A strict-correlation bound on the ground state of six electrons hopping on 12 sites of a body-centred cubic lattice

A finite lattice model has six spin-polarized electrons, at most one per site. With coordinates in units of 1/√3, the sites are A (1,2,0), B (0,1,1), C (2,1,1), D (4,1,1), E (2,3,1), F (3,0,2), G (1,2,2), H (3,2,2), J (4,3,3), K (3,2,4), L (5,2,4), M (5,4,4). The Coulomb pair energy 100/r is rounded to w = 100, 87, 61, 52, 50, 43, 40, 39, 35, 33, 31, 29, 29, 26 at squared distances r² = 1, 4/3, 8/3, 11/3, 4, 16/3, 19/3, 20/3, 8, 9, 32/3, 35/3, 12, 43/3. An attraction −w to G (−140 on the site itself) gives the rounded site energies v = A −87, B −100, C −100, D −52, E −100, F −61, G −140, H −87, J −52, K −61, L −39, M −35. With n_i counting the particles on site i, the Hamiltonian is Ĥ = T + Σ v_i n_i + W, where W is the total repulsion and T hops with amplitude −t = −10 along the bonds AB, AC, AE, BG, CF, CG, CH, DF, DH, EG, EH, HJ, JK, JL, JM. E₀ is its lowest eigenvalue.

Bounds are rounded outwards (lower ones down, upper ones up). Gaps come from the printed numbers.

The pair energies are
    B   C  D   E   F   G   H   J   K   L   M
A 100 100 52 100  50  87  61  40  39  31  29
B      87 43  61  52 100  52  35  40  29  26
C         87  87 100 100 100  50  52  40  33
D             61 100  52 100  61  52  52  40
E                 52 100 100  61  52  40  40
F                     61  87  52  61  50  35
G                         87  52  61  39  35
H                            100  87  61  50
J                                100 100 100
K                                     87  61
L                                         87

Upper bounds. Without hopping, the best configuration (list of occupied sites) is BEFGLM, with repulsion 807 and site energy −475, so E₀ ≤ 332. A trial vector from diagonalizing 924 states gives E₀ ≤ 307.69, with ⟨n⟩ = A 0.30, B 0.96, C 0.04, D 0.41, E 0.73, F 0.57, G 0.96, H 0.03, J 0.10, K 0.26, L 0.66, M 0.98. Gaps are relative to the 24.31 that hopping gains.

Lower bounds. For any potential u, Ĥ = (T + Σ (v_i + u_i) n_i) + (W − Σ u_i n_i). The first part describes free fermions, and is at least the sum of its lowest filled levels, which are rounded down here. The second is classical, and is at least its minimum over the 924 configurations.
1. Take u = 0. The filled levels sum to −147.54 − 111.85 − 102.67 − 101.14 − 87.68 − 72.64 = −623.52. The classical minimum is 768, at ABDKLM (tied with BDEFLM). So E₀ ≥ 144.48 (gap 671%).
2. Take u = −v, which leaves bare hopping. The filled levels sum to −29.96 − 19.61 − 13.83 − 5.23 + 0.00 + 0.00 = −68.63. The classical minimum is 807 − 475 = 332, at BEFGLM. So E₀ ≥ 263.37 (gap 182%).
3. Take the mean field of the trial occupations, Σ_{j≠i} w_ij ⟨n_j⟩, rounded and shifted: u = (152, 62, 227, 89, 112, 78, 120, 222, 171, 116, 56, 0). The filled levels sum to −43.84 − 35.67 − 18.85 + 11.82 + 12.49 + 16.01 = −58.04. The classical minimum is 1043 − 950 = 93, at ABCHJK. So E₀ ≥ 34.96 (gap 1122%).
4. Maximize over u, which is Kohn–Sham theory with the strictly correlated functional, and round: u = (80.5, 63, 111, 33.5, 87.5, 39, 113, 113, 77, 45.5, 23, 0). The filled levels sum to −48.12 − 36.99 − 33.36 − 26.80 − 19.87 − 16.24 = −181.38. The classical minimum is 817 − 335.5 = 481.5, at ABDGKM (tied with ABFGJM, ABFHLM, ABGHLM, AFGHLM, BCDEKM, BDEGKM, BEFGJL and BEFGLM). So E₀ ≥ 300.12 (gap 31%).

Before u is rounded, mixtures of the free ground states and of the classical minima share one density, A 0.40, B 0.94, C 0.08, D 0.40, E 0.60, F 0.60, G 0.91, H 0.07, J 0.11, K 0.40, L 0.52, M 0.98 (uncertified; rounding makes them total 6.01). The determinant of the filled levels is itself a trial state, with energy at most 312.0. The gap of 7.57 has two sources: the trial vector lies 2.11 above step 4's sum of levels and 5.46 above its classical minimum. Eight of the vector's likeliest configurations are
configuration | repulsion W | Σu | W − Σu above its minimum | probability
BEFGLM | 807 | 325.5 | 0 | 0.286
BDEGLM | 805 | 320 | 3.5 | 0.150
BDEGKM | 824 | 342.5 | 0 | 0.082
ABFGLM | 811 | 318.5 | 11 | 0.076
BEFGKM | 837 | 348 | 7.5 | 0.066
ABDGLM | 802 | 313 | 7.5 | 0.056
ABDGKM | 817 | 335.5 | 0 | 0.046
BEFGJM | 862 | 379.5 | 1 | 0.031

Changing the hopping, with u optimized anew and each gap relative to that hopping's gain:
t | E₀ ≥, with u = 0 | E₀ ≥, best u | E₀ ≤ | gap
2 | 153.6 | 329.86 | 330.76 | 73%
5 | 151.9 | 321.30 | 324.94 | 52%
10 | 144.4 | 300.12 | 307.69 | 31%
20 | 93.7 | 245.65 | 258.89 | 18%
50 | −97.9 | 55.03 | 77.64 | 8.9%
200 | −1118.2 | −957.78 | −929.37 | 2.3%